A particle in a nonomino

· · A · ·
· B C D E
F G H I ·

A to I are unit squares. Bound the lowest eigenvalue λ of the continuum −∇² in the lettered region, with ψ = 0 on its walls. How is the kinetic energy shared between the directions?

Bounds, including the ranges in percent, are rounded outwards (lower ones down, upper ones up). Gaps and those ranges come from the printed bounds.

Enlarging the region lowers λ, so the enclosing 5×3 box gives λ ≥ π²(1/25 + 1/9) ≥ 1.491. Rounding it into a disc of the same area 9 also lowers it (Faber–Krahn), so λ ≥ 2.4048²π/9 ≥ 2.018. Along a wall-to-wall chord of length ℓ, the kinetic energy is at least π²/ℓ² per unit probability. Summed over the axis-parallel chords through a point, 1/ℓ² is 1/16 + 1/9 = 25/144 in C and H; 1/16 + 1/4 = 5/16 in B, D, G and I; 1/16 + 1 = 17/16 in E and F; 1/9 + 1 = 10/9 in A. So λ ≥ 25π²/144 ≥ 1.713.

The inscribed 3×2 rectangle BCDGHI gives λ ≤ 13π²/36 ≤ 3.565. A better trial state mixes the normalized ground states of four rectangles, each extended by zero: u₁ on BCDGHI (3×2, level 3.565), u₂ on BCDE (4×1, level 10.49), u₃ on FGHI (4×1, level 10.49) and u₄ on ACH (1×3, level 10.97). Where they overlap, (∫uᵢuⱼ, ∫∇uᵢ·∇uⱼ) is (0.534, 1.65) for u₁u₂ and u₁u₃; (0.580, 1.28) for u₁u₄; (0.415, 0.712) for u₂u₄; (0.207, 0.356) for u₃u₄. These are rounded to the safe side, and ψ = 20u₁ + u₂ + u₃ + 2u₄ has ∫ψ² ≥ 497.608 and ∫|∇ψ|² ≤ 1729.532, so λ ≤ 3.476.

Hersch's method gives each shared edge its own number p, and adds p∫ψ² over that edge to the energy on one side and −p∫ψ² on the other, which changes nothing in total. Each square then separates into intervals with these Robin coefficients at their ends (∞ at walls), and λ is at least the lowest square's level. The table gives each interval's two coefficients and its ground state, with rounded constants and coordinates measured within the square, and adds up the exact levels, each rounded down.

square | x ends: ground state | y ends: ground state | level ≥
A | (∞, ∞): sin(πx) | (−2.6, ∞): sinh(2.57(1−y)) | 9.86 − 6.61 = 3.25
B | (∞, −0.8): sin(0.759x) | (0, ∞): cos(πy/2) | 0.57 + 2.46 = 3.03
C | (0.8, 0.9): cos(1.22x − 0.58) | (0.1, 2.6): sin(1.22(1−y) + 0.44) | 1.48 + 1.47 = 2.95
D | (−0.9, 2.6): sinh(0.642(1−x) + 0.25) | (0.5, ∞): sin(1.84(1−y)) | −0.42 + 3.37 = 2.95
E | (−2.6, ∞): sinh(2.57(1−x)) | (∞, ∞): sin(πy) | −6.61 + 9.86 = 3.25
F | (∞, −2.6): sinh(2.57x) | (∞, ∞): sin(πy) | −6.61 + 9.86 = 3.25
G | (2.6, −0.4): sin(0.810x + 0.30) | (∞, 0): sin(πy/2) | 0.65 + 2.46 = 3.11
H | (0.4, 0.4): cos(0.866x − 0.43) | (∞, −0.1): sin(1.50y) | 0.74 + 2.26 = 3.00
I | (−0.4, ∞): sin(1.26(1−x)) | (∞, −0.5): sin(1.17y) | 1.59 + 1.35 = 2.94

Hence λ ≥ 2.94, set by I. Subdividing tightens this. Each row below uses the optimal p on its grid for the lower bound, and Rayleigh–Ritz with piecewise biquadratic functions for the upper one. Graded parts grow as 1:3:5:… from both ends.

parts per side | numbers p | functions | lower | upper | gap/upper | time
1 | 10 | 21 | 3.00 | 3.23 | 7.1% | 7 ms
2 equal | 56 | 113 | 3.05 | 3.20 | 4.7% | 10 ms
4 equal | 256 | 513 | 3.111 | 3.178 | 2.1% | 30 ms
8 equal | 1088 | 2177 | 3.142 | 3.173 | 0.98% | 0.1 s
8 graded | 1088 | 2177 | 3.156 | 3.171 | 0.47% | 0.1 s
16 graded | 4480 | 8961 | 3.1655 | 3.1696 | 0.13% | 0.6 s

The certificate's 2.94 closes 80% of the gap between Faber–Krahn's 2.018 and the upper bound 3.1696.

Let T be the ground state's kinetic energy along the x axis. Multiplying that term by t is the same as dividing lengths along the axis by √t, and the new level is at most 3.1696 + (t − 1)T.

t | lower | upper | hence
0.25 | 2.1270 | 2.1330 | T ≤ 1.40
0.64 | 2.7495 | 2.7560 | T ≤ 1.17
0.81 | 2.9535 | 2.9600 | T ≤ 1.14
1.21 | 3.3800 | 3.3871 | T ≥ 1.00
1.44 | 3.6059 | 3.6135 | T ≥ 0.991
4 | 5.776 | 5.791 | T ≥ 0.868

With 3.1655 ≤ λ ≤ 3.1696, T is 31% to 37% of λ along x (the best trial state has 33.6%).